LiB⁷⁺ at a bond length of 1.5, 4pσ state: a lower bound for an excited state, by cutting at its nodes

An electron moves around two fixed nuclei on the z axis: A, of charge 5, at z = −0.75, and B, of charge 3, at z = 0.75. The boron nucleus is A, not B. The electron's distances are a from A and b from B. In atomic units, without the constant Coulomb energy between A and B,
  H = −∇²/2 + V, with V = −5/a − 3/b.
Use the prolate spheroidal coordinates λ = 2(a + b)/3 and μ = 2(a − b)/3, and let p = λ² − μ², so that λ ≥ 1, −1 ≤ μ ≤ 1 and V = 8μ/(3p) − 32λ/(3p). The eigenfunctions with angular momentum 0 about the axis can be taken to be a function of λ times a function of μ. E is the energy of the one with two nodes in λ and one node in μ, named here by its united-atom limit. Numerically, E ≈ −1.85848 (computed). The task is to prove E ≥ −1.863 without a basis set.

On functions of λ and μ, 1.125p(H + 1.863) acts as the sum of
  L = −(λ² − 1)∂²/∂λ² − 2λ∂/∂λ + 2.095875λ² − 12λ and
  M = −(1 − μ²)∂²/∂μ² + 2μ∂/∂μ + 3μ − 2.095875μ².
Let F be L's eigenvalue with two nodes, and G be M's with one node. If −1.863 is replaced by a higher energy, F + G falls, because p > 0, and it vanishes at E. So the claim is that F + G ≥ 0. Numerically F ≈ −1.5519 and G ≈ 1.5913, so the two lower bounds can afford to lose 0.0394 between them.

To bound an eigenvalue with n nodes, cut the range at any n points. Vanishing there is n conditions, so by the min–max principle the eigenvalue is at least the lowest of the pieces' own lowest eigenvalues, for functions that vanish at the cuts. Nothing is lost if the cuts are at the true nodes. By Barta's inequality, a piece's lowest eigenvalue is at least the infimum of w = Lφ/φ, or Mφ/φ, for any smooth φ that is positive inside it. Take φ to be exp(−S) times a factor that vanishes at the cuts, with separate coefficients in S on each piece. Each round works on one variable, and first tries moving its cuts, if any are free to move. If there are none, or that wins back too little of the loss, it adds a term instead. The terms to try are drawn at random from a short list, with some constants sized from the computed mean of λ on its outermost piece. They are judged by the total over the pieces, since moving the cuts can share out a gain. Optimized values are only computed. The losses come from the printed numbers, as does the final percentage, which is rounded up.

A hydrogen-like 4p orbital with this energy has its radial nodes at r ≈ 0.716 and 1.87. At that distance from the axis in the midplane, λ = √(1 + 16r²/9), so first cut at λ = 1.4 and 2.7.
On 1 ≤ λ ≤ 1.4, with φ = (1.4 − λ) exp(−αλ),
  w = −α²(λ² − 1) + (2α − 12)λ + 2.095875λ² − 2α(λ² − 1)/(1.4 − λ) + 2λ/(1.4 − λ).
The best choice is α ≈ 1.21, for which inf w ≈ −2.7.
On 1.4 ≤ λ ≤ 2.7, with φ = (2.7 − λ)(λ − 1.4) exp(−αλ),
  w = −α²(λ² − 1) + (2α − 12)λ + 2.095875λ² − (2 + 8.2λ − 6λ²)/((2.7 − λ)(λ − 1.4)) + 2α(4.1 − 2λ)(λ² − 1)/((2.7 − λ)(λ − 1.4)).
The best choice is α ≈ 1.04, for which inf w ≈ 0.1.
On λ ≥ 2.7, with φ = (λ − 2.7) exp(−αλ),
  w = −α²(λ² − 1) + (2α − 12)λ + 2.095875λ² + 2α(λ² − 1)/(λ − 2.7) − 2λ/(λ − 2.7).
The best choice is α ≈ 0.900, for which inf w ≈ −5.0.

First cut μ at the node of the united atom's spherical harmonic, μ = 0.
On −1 ≤ μ ≤ 0, with φ = −μ exp(−αμ),
  w = 2α(1 − μ²)/μ + 2 − α²(1 − μ²) + (3 − 2α)μ − 2.095875μ².
The best choice is α ≈ 0.000, for which inf w ≈ −3.1.
On 0 ≤ μ ≤ 1, with φ = μ exp(−αμ),
  w = 2α(1 − μ²)/μ + 2 − α²(1 − μ²) + (3 − 2α)μ − 2.095875μ².
The best choice is α ≈ 0.035, for which inf w ≈ 2.8.

Round 1. The bounds lose 3.4 on F and 4.7 on G, so work on G. The lowest piece is −1 ≤ μ ≤ 0. A piece's level rises as it shrinks, so adjust the cut numerically, towards equal bounds. Rounded, the new cut is at μ = −0.54, and inf w on the pieces is 0.78 and 0.68.

Round 2. The bounds lose 3.4 on F and 0.91 on G, so work on F. The lowest piece is λ ≥ 2.7. A piece's level rises as it shrinks, so adjust the cuts numerically, towards equal bounds. Rounded, the new cuts are at λ = 1.4 and 2.93, and inf w on the pieces is −2.67, −2.80 and −2.71.

Round 3. The bounds lose 1.2 on F and 0.91 on G, so work on F. An attempt to move the cuts gains little. The piece whose bound is furthest below its own computed level is λ ≥ 2.93, where the best S is about 0.9λ, for which w is 101.8, 7.0, −2.6, 6.0 and 64.3 at λ = 3, 3.4, 4.3, 6.5 and 10.8. Try another term in S:
  term | inf w on each piece
  ln(λ) | −2.53, −2.31, −0.32
  λ² | −2.52, −2.47, −2.71
  ln(5 + λ) | −2.52, −2.42, −1.59
On the unbounded piece, λ² or λ³ would send w to −∞, so neither is ever used there, and the last entry in such a row is just the old bound.
Keep ln(λ), which has the highest total, so that S = αλ + β ln(λ).

Round 4. The bounds lose 0.98 on F and 0.91 on G, so work on F. The lowest piece is 1 ≤ λ ≤ 1.4. A piece's level rises as it shrinks, so adjust the cuts numerically, towards equal bounds. Rounded, the new cuts are at λ = 1.364 and 2.798, and inf w on the pieces is −1.763, −1.754 and −1.767.

Round 5. The bounds lose 0.22 on F and 0.91 on G, so work on G. An attempt to move the cut gains little. The piece whose bound is furthest below its own computed level is −0.54 ≤ μ ≤ 1, where the best S is about 0.7623μ, for which w is 1.89, 2.23, 2.17, 1.67 and 0.97 at μ = −0.5, −0.1, 0.2, 0.6 and 0.9. Try another term in S:
  term | inf w on each piece
  μ⁶ | 0.99, 1.14
  μ³ | 1.04, 1.22
  ln(2 + μ) | 1.03, 1.55
  μ⁴ | 1.02, 1.36
  1/(2 + μ) | 1.02, 1.49
Keep ln(2 + μ), which has the highest total, so that S = αμ + β ln(2 + μ).

Round 6. The bounds lose 0.22 on F and 0.56 on G, so work on G. The lowest piece is −1 ≤ μ ≤ −0.54. A piece's level rises as it shrinks, so adjust the cut numerically, towards equal bounds. Rounded, the new cut is at μ = −0.572, and inf w on the pieces is 1.464 and 1.467.

Round 7. The bounds lose 0.22 on F and 0.13 on G, so work on F. An attempt to move the cuts gains little. The piece whose bound is furthest below its own computed level is λ ≥ 2.798, where the best S is about 1.4477λ − 2.43 ln(λ), for which w is 17.48, 0.00, −1.77, −0.35 and 3.27 at λ = 2.9, 3.3, 4.2, 6.4 and 10.6. Try another term in S:
  term | inf w on each piece
  ln(1 + λ) | −1.748, −1.707, −1.240
  1/λ | −1.748, −1.706, −1.228
  λ³ | −1.747, −1.720, −1.767
Keep 1/λ, which has the highest total, so that S = αλ + β ln(λ) + γ/λ.

Round 8. The bounds lose 0.20 on F and 0.13 on G, so work on F. The lowest piece is 1 ≤ λ ≤ 1.364. A piece's level rises as it shrinks, so adjust the cuts numerically, towards equal bounds. Rounded, the new cuts are at λ = 1.3563 and 2.7693, and inf w on the pieces is −1.5646, −1.5653 and −1.5654.

Round 9. The bounds lose 0.014 on F and 0.13 on G, so work on G. An attempt to move the cut gains little. The piece whose bound is furthest below its own computed level is −0.572 ≤ μ ≤ 1, where the best S is about −0.478μ + 2.5 ln(2 + μ), for which w is 8.15, 1.56, 1.50, 1.63 and 1.55 at μ = −0.5, −0.1, 0.2, 0.6 and 0.9. Try another term in S:
  term | inf w on each piece
  ln(2 − μ) | 1.481, 1.582
  ln(1 + μ²) | 1.480, 1.547
  1/(2 − μ) | 1.481, 1.570
  μ⁶ | 1.479, 1.531
  μ² | 1.480, 1.601
Keep μ², which has the highest total, so that S = αμ + β ln(2 + μ) + γμ².

Round 10. The bounds lose 0.014 on F and 0.11 on G, so work on G. The lowest piece is −1 ≤ μ ≤ −0.572. A piece's level rises as it shrinks, so adjust the cut numerically, towards equal bounds. Rounded, the new cut is at μ = −0.579, and inf w on the pieces is 1.5825 and 1.5833.

The bounds are now about −1.5654 and 1.5825, whose sum is safely positive. So it is enough to prove F ≥ −1.574 and G ≥ 1.574. On each piece, try subsets of the terms, and keep the fewest that leave room for rounding. Round their coefficients one at a time, optimizing the rest again. With these rounded coefficients, each piece's inequality is one for a polynomial on an interval, and is proved by Bernstein subdivision:
  1 ≤ λ ≤ 1.3563: φ = (1.3563 − λ) exp(−S) with S = 3.01λ − 2.65 ln(λ) − 1/λ gives w ≥ −1.574
  1.3563 ≤ λ ≤ 2.7693: φ = (2.7693 − λ)(λ − 1.3563) exp(−S) with S = 1.403λ − 0.89 ln(λ) − 0.3/λ gives w ≥ −1.574
  λ ≥ 2.7693: φ = (λ − 2.7693) exp(−S) with S = 1.366λ − 1.22 ln(λ) + 3.7/λ gives w ≥ −1.574
  −1 ≤ μ ≤ −0.579: φ = (−0.579 − μ) exp(−S) with S = 0.743μ − 0.11μ² gives w ≥ 1.574
  −0.579 ≤ μ ≤ 1: φ = (0.579 + μ) exp(−S) with S = 1.08μ − 0.74 ln(2 + μ) − 0.27μ² gives w ≥ 1.574
Hence F + G ≥ 0, and E ≥ −1.863, which is within 0.25% of the computed E.